Sharing out the kinetic energy in H₅⁴⁺ as a piece of the face-centred cubic lattice

Nuclei 1–5, each of charge 1, are fixed at (0,0,0), (1,0,1), (2,0,0), (2,1,1) and (3,2,1), in units of 1.2/√2. An electron in ℝ³, at distances r₁, …, r₅ from them, has H = −½Δ − 1/r₁ − … − 1/r₅ in atomic units. How well do fragments of fewer than 5 nuclei bound its ground energy E from below?

Bounds are rounded outwards (lower ones down, upper ones up). Gaps, and the percentages of them closed, come from the printed bounds.

The point group is C₁, and no two sites are equivalent. The distances are
site | to 1 | to 2 | to 3 | to 4 | to 5
1 | 0 | 1.2 | 1.70 | 2.08 | 3.17
2 | 1.2 | 0 | 1.2 | 1.2 | 2.4
3 | 1.70 | 1.2 | 0 | 1.2 | 2.08
4 | 2.08 | 1.2 | 1.2 | 0 | 1.2
5 | 3.17 | 2.4 | 2.08 | 1.2 | 0

If H is an average of Hamiltonians with charges on fewer sites, E is at least the average of their ground energies, since H's ground state is a trial state for each of these fragments. Single atoms do best with charge 5 each and the weights 1/5, 1/5, 1/5, 1/5 and 1/5, which gives E ≥ −12.5. For more sites, a search with linear programs picks weights, and charges in steps of 0.5. Beyond pairs it skips some sets of sites, favouring the most spread out. Pairs are certified in spheroidal coordinates, larger fragments by Birman–Schwinger.

With nearest-neighbour pairs:
−½Δ − 3/r₁ − 2/r₂ (sites 1.2 apart) ≥ −6.257, weight 1/3
−½Δ − 2/r₂ − 3/r₃ (sites 1.2 apart) ≥ −6.257, weight 1/6
−½Δ − 3/r₃ − 2/r₄ (sites 1.2 apart) ≥ −6.257, weight 1/6
−½Δ − 2/r₄ − 3/r₅ (sites 1.2 apart) ≥ −6.257, weight 1/3
The charges add up: (1/3)(3) = 1 on {1}; (1/3)(2) + (1/6)(2) = 1 on {2}; (1/6)(3) + (1/6)(3) = 1 on {3}; (1/6)(2) + (1/3)(2) = 1 on {4}; (1/3)(3) = 1 on {5}. So E ≥ −(1/3)(6.257) − (1/6)(6.257) − (1/6)(6.257) − (1/3)(6.257) ≥ −6.257.

With all pairs:
−½Δ − 2.5/r₁ − 2.5/r₄ (sites 2.08 apart) ≥ −4.462, weight 2/5
−½Δ − 2.5/r₂ − 2.5/r₃ (sites 1.2 apart) ≥ −5.694, weight 1/5
−½Δ − 2.5/r₂ − 2.5/r₅ (sites 2.4 apart) ≥ −4.242, weight 1/5
−½Δ − 2.5/r₃ − 2.5/r₅ (sites 2.08 apart) ≥ −4.462, weight 1/5
The charges add up: (2/5)(2.5) = 1 on {1}; (1/5)(2.5) + (1/5)(2.5) = 1 on {2}; (1/5)(2.5) + (1/5)(2.5) = 1 on {3}; (2/5)(2.5) = 1 on {4}; (1/5)(2.5) + (1/5)(2.5) = 1 on {5}. So E ≥ −(2/5)(4.462) − (1/5)(5.694) − (1/5)(4.242) − (1/5)(4.462) ≥ −4.665.

With triples:
−½Δ − 1.5/r₁ − 1.5/r₂ − 2/r₅ (sites 1.2, 3.17, 2.4 apart) ≥ −3.376, weight 1/8
−½Δ − 2/r₁ − 1.5/r₃ − 2/r₄ (sites 1.70, 2.08, 1.2 apart) ≥ −4.522, weight 13/32
−½Δ − 1.5/r₂ − 1/r₃ − 1.5/r₅ (sites 1.2, 2.4, 2.08 apart) ≥ −2.723, weight 1/4
−½Δ − 2/r₂ − 1.5/r₃ − 2/r₅ ≥ −4.312, weight 3/32
−½Δ − 2/r₂ − 1.5/r₄ − 1.5/r₅ (sites 1.2, 2.4, 1.2 apart) ≥ −4.231, weight 1/8
The charges add up: (1/8)(1.5) + (13/32)(2) = 1 on {1}; (1/8)(1.5) + (1/4)(1.5) + (3/32)(2) + (1/8)(2) = 1 on {2}; (13/32)(1.5) + (1/4)(1) + (3/32)(1.5) = 1 on {3}; (13/32)(2) + (1/8)(1.5) = 1 on {4}; (1/8)(2) + (1/4)(1.5) + (3/32)(2) + (1/8)(1.5) = 1 on {5}. So E ≥ −(1/8)(3.376) − (13/32)(4.522) − (1/4)(2.723) − (3/32)(4.312) − (1/8)(4.231) ≥ −3.873.

With quadruples:
−½Δ − 1/r₁ − 1/r₂ − 1/r₃ − 1.5/r₅ (sites 1.2, 1.70, 3.17, 1.2, 2.4, 2.08 apart) ≥ −2.835, weight 2/11
−½Δ − 1.5/r₁ − 1.5/r₂ − 1.5/r₃ − 2/r₅ ≥ −4.720, weight 1/33
−½Δ − 1.5/r₁ − 1.5/r₂ − 1.5/r₄ − 1/r₅ (sites 1.2, 2.08, 3.17, 1.2, 2.4, 1.2 apart) ≥ −4.229, weight 5/33
−½Δ − 2/r₁ − 1.5/r₃ − 1.5/r₄ − 1/r₅ (sites 1.70, 2.08, 3.17, 1.2, 2.08, 1.2 apart) ≥ −4.447, weight 3/11
−½Δ − 1.5/r₂ − 1/r₃ − 1/r₄ − 0.5/r₅ (sites 1.2, 1.2, 2.4, 1.2, 2.08, 1.2 apart) ≥ −3.209, weight 8/33
−½Δ − 1.5/r₂ − 1/r₃ − 1/r₄ − 1/r₅ ≥ −3.486, weight 4/33
The charges add up: (2/11)(1) + (1/33)(1.5) + (5/33)(1.5) + (3/11)(2) = 1 on {1}; (2/11)(1) + (1/33)(1.5) + (5/33)(1.5) + (8/33)(1.5) + (4/33)(1.5) = 1 on {2}; (2/11)(1) + (1/33)(1.5) + (3/11)(1.5) + (8/33)(1) + (4/33)(1) = 1 on {3}; (5/33)(1.5) + (3/11)(1.5) + (8/33)(1) + (4/33)(1) = 1 on {4}; (2/11)(1.5) + (1/33)(2) + (5/33)(1) + (3/11)(1) + (8/33)(0.5) + (4/33)(1) = 1 on {5}. So E ≥ −(2/11)(2.835) − (1/33)(4.720) − (5/33)(4.229) − (3/11)(4.447) − (8/33)(3.209) − (4/33)(3.486) ≥ −3.713.

All 5 nuclei together, with 8 Sturmian shells each, give −3.537 ≤ E ≤ −3.526 in 1.0 s. Gaps are measured from −3.526.
fragments | site sets tried | lower | gap/(−E) | previous gap closed | added time
atoms | 5 | −12.5 | 255% | – | –
nearest-neighbour pairs | 5 | −6.257 | 77% | 70% | 0.2 s
all pairs | 10 | −4.665 | 32% | 58% | 0.3 s
triples | 6 | −3.873 | 9.8% | 70% | 17 s
quadruples | 4 | −3.713 | 5.3% | 46% | 18 s

By weight, the chosen pairs are 1.97 apart, against 1.74 over all 10 pairs. Searching again without one pair takes −4.665 to −4.882 for {1,4}, −4.849 for {2,5}, −4.698 for {2,3} and −4.698 for {3,5}. The pair bound lets each fragment choose its own state, with these uncertified moments:
state | ⟨−½Δ⟩ | ⟨1/r⟩ at 1 | ⟨1/r⟩ at 2 | ⟨1/r⟩ at 3 | ⟨1/r⟩ at 4 | ⟨1/r⟩ at 5
{1,4}, charges 2.5, 2.5 | 2.78 | 1.45 | – | – | 1.45 | –
{2,3}, charges 2.5, 2.5 | 2.97 | – | 1.73 | 1.73 | – | –
{2,5}, charges 2.5, 2.5 | 2.87 | – | 1.42 | – | – | 1.42
{3,5}, charges 2.5, 2.5 | 2.78 | – | – | 1.45 | – | 1.45
all 5 | 1.1 | 0.701 | 1.15 | 1.07 | 1.15 | 0.580
On average they pay 2.84 of kinetic energy for 7.51 of attraction, where the real state pays 1.1 for 4.6.

The nuclei repel by at least 6.449, so the −6.257 from nearest-neighbour pairs, unlike the atoms' bound, puts this geometry above −0.5, the energy of hydrogen and 4 distant bare nuclei.